Pairing of 18 active electrons in Hückel levels of a truncated icosahedron: quasi-spin bounds

Above a frozen core, the model keeps four levels (g_g+h_g, h_u, t_1u, t_1g) at ε = 0, 0.38, 1.14, 1.38 (in model units), with room for 9, 5, 3, 3 time-reversed pairs. Of the 18 electrons, one in h_u and one in t_1g stay unpaired (seniority 2), and their fixed energy 1.76 is left out. With p_j pairs in level j, and S₊ = Σ S_j₊ creating a pair in any state,
H = 0.76 p₂ + 2.28 p₃ + 2.76 p₄ − G S₊S₋, G = 0.08.
Bound the lowest energy E in this sector.

Bounds are rounded outwards (lower ones down, upper ones up), and the terms that go into them to the safe side. Gaps come from the printed numbers, unless stated otherwise.

Blocking leaves Ω = 9, 4, 3, 2 places for 8 pairs. The levels are quasi-spins 9/2, 2, 3/2, 1, with S_j₊S_j₋ = p_j(Ω_j − p_j + 1). The Fermi sea p = (8, 0, 0, 0) gives E ≤ 0 − 0.08·(8·2) = −1.28. The total quasi-spin is ≤ 9, so its Casimir gives S₊S₋ ≤ 8·11 = 88 and E ≥ 0 − 0.08·88 = −7.04. The state φ that attains 88 fills each level to 4/9, and has energy (4/9)·15.4 − 7.04 ≤ −0.195.

Schur complement. The state φ draws 8 of 18 places without replacement, so its energy variance is (8·10/17)·[33.1408/18 − (15.4/18)²] ≤ 5.2197. Orthogonal to φ the quasi-spin is ≤ 8, so S₊S₋ ≤ 7·10 and H ≥ 0 − 0.08·70 = −5.6. With φ's energy rounded down, the lower root of (−0.1956 − E)(−5.6 − E) = 5.2197 gives E ≥ −6.437.

Cauchy–Schwarz. With weights w = 0.566, 0.261, 0.112, 0.061 of sum 1, S₊S₋ ≤ Σ S_j₊S_j₋/w_j, so H ≥ Σ f_j(p_j) with convex f_j:
f₁ = −(0.08/0.566) p(10 − p), increments −1.272, −0.989, −0.707, −0.424, …, 0.989
f₂ = 0.76 p − (0.08/0.261) p(5 − p), increments −0.466, 0.147, 0.760, 1.373
f₃ = 2.28 p − (0.08/0.112) p(4 − p), increments 0.137, 1.566, 2.994
f₄ = 2.76 p − (0.08/0.061) p(3 − p), increments 0.137, 2.760
The 8 smallest increments end at 0.137 (next: 0.141) and give p = (5, 1, 1, 1), so E ≥ −3.5336 − 0.4661 + 0.1371 + 0.137 ≥ −3.726.

Two-level pieces. Write H as a sum of three pieces, each with one step of the spectrum and a share of G, so that E is at least the sum of their minima. With q pairs above level k, a piece is tridiagonal in q, for two quasi-spins that Perron–Frobenius makes maximal.
k | piece | quasi-spins | q | lowest ≥
1 | 0.76 q − 0.0384 S₊S₋ | 9/2, 9/2 | 0 to 8 | −1.3209
2 | 1.52 q − 0.0408 S₊S₋ | 13/2, 5/2 | 0 to 5 | −2.2558
3 | 0.48 q − 0.0008 S₊S₋ | 8, 1 | 0 to 2 | −0.0578
Piece 2 has diagonal (−1.9584, −0.6832, 0.7552, 2.3568, 4.1216, 6.0496) and off-diagonal −0.0408·(√240, √392, √432, √360, √200). Shifted by 2.2558, its pivots are 0.297, 0.229, 0.165, 0.242, 3.90, 8.2 > 0.
Piece 3 has diagonal (−0.0576, 0.4224, 0.9056) and off-diagonal −0.0008·(12, √140). Shifted by 0.0578, its pivots are 0.000200, 0.0194, 0.96 > 0.
Summing all three, E ≥ −3.635.

Barta. No off-diagonal element of H is positive, so E is at least the least local energy Hψ/ψ of any ψ > 0. With the amplitude Π x_j^p_j on each placement of the 8 pairs, Hψ/ψ = Σ 2ε_j p_j − G[8 + (Σ p_j/x_j)(Σ (Ω_j − p_j) x_j)]. For x = 1, 0.53, 0.31, 0.27, the five lowest of the 59 fillings p and the highest are
(8, 0, 0, 0): 0 − 0.08·(8 + 8·4.59) ≥ −3.578
(4, 4, 0, 0): 3.04 − 0.08·(8 + 11.5472·6.47) ≥ −3.577
(0, 4, 3, 1): 12.64 − 0.08·(8 + 20.9283·9.27) ≥ −3.521
(7, 1, 0, 0): 0.76 − 0.08·(8 + 8.8868·5.06) ≥ −3.478
(5, 3, 0, 0): 2.28 − 0.08·(8 + 10.6604·6) ≥ −3.477
(4, 0, 2, 2): 10.08 − 0.08·(8 + 17.8591·7.43) ≥ −1.176
So E ≥ −3.578.

The projected BCS state (S₁₊ + 0.53 S₂₊ + 0.21 S₃₊ + 0.18 S₄₊)⁸|blocked⟩/8! has a squared norm of about 146, the t⁸ coefficient of (1 + t)⁹ (1 + 0.2809 t)⁴ (1 + 0.0441 t)³ (1 + 0.0324 t)². It has ⟨p⟩ ≈ 6.22, 1.44, 0.226, 0.113 and, from unrounded values, Σ 2ε_j⟨p_j⟩ ≤ 1.92454 and ⟨S₊S₋⟩ ≥ 62.87826, so E ≤ 1.92454 − 0.08·62.87826 ≤ −3.1057. Barta's least and greatest local energies Hψ/ψ for a converged ψ > 0 (59 components, 10 ms) give −3.1098 ≤ E ≤ −3.1097, with ⟨p⟩ ≈ 6.22, 1.44, 0.235, 0.110. That upper bound is a gain of 1.8297 on the sea, of which this projected state misses 0.22%.

The column G = 0.08 gives the gap from each lower bound above to −3.1097, as a share of that gain. The other two use their own gains, and retuned, unrounded bounds.
method | G = 0.02 | G = 0.08 | G = 0.32 | time
Casimir | 2194% | 215% | 35% | <1 ms
Schur | 2774% | 182% | 12% | <1 ms
Cauchy–Schwarz | 2.9% | 34% | 38% | 80 ms
two-level pieces | 94% | 29% | 1.6% | 60 ms
Barta | 164% | 26% | 1.9% | 20 ms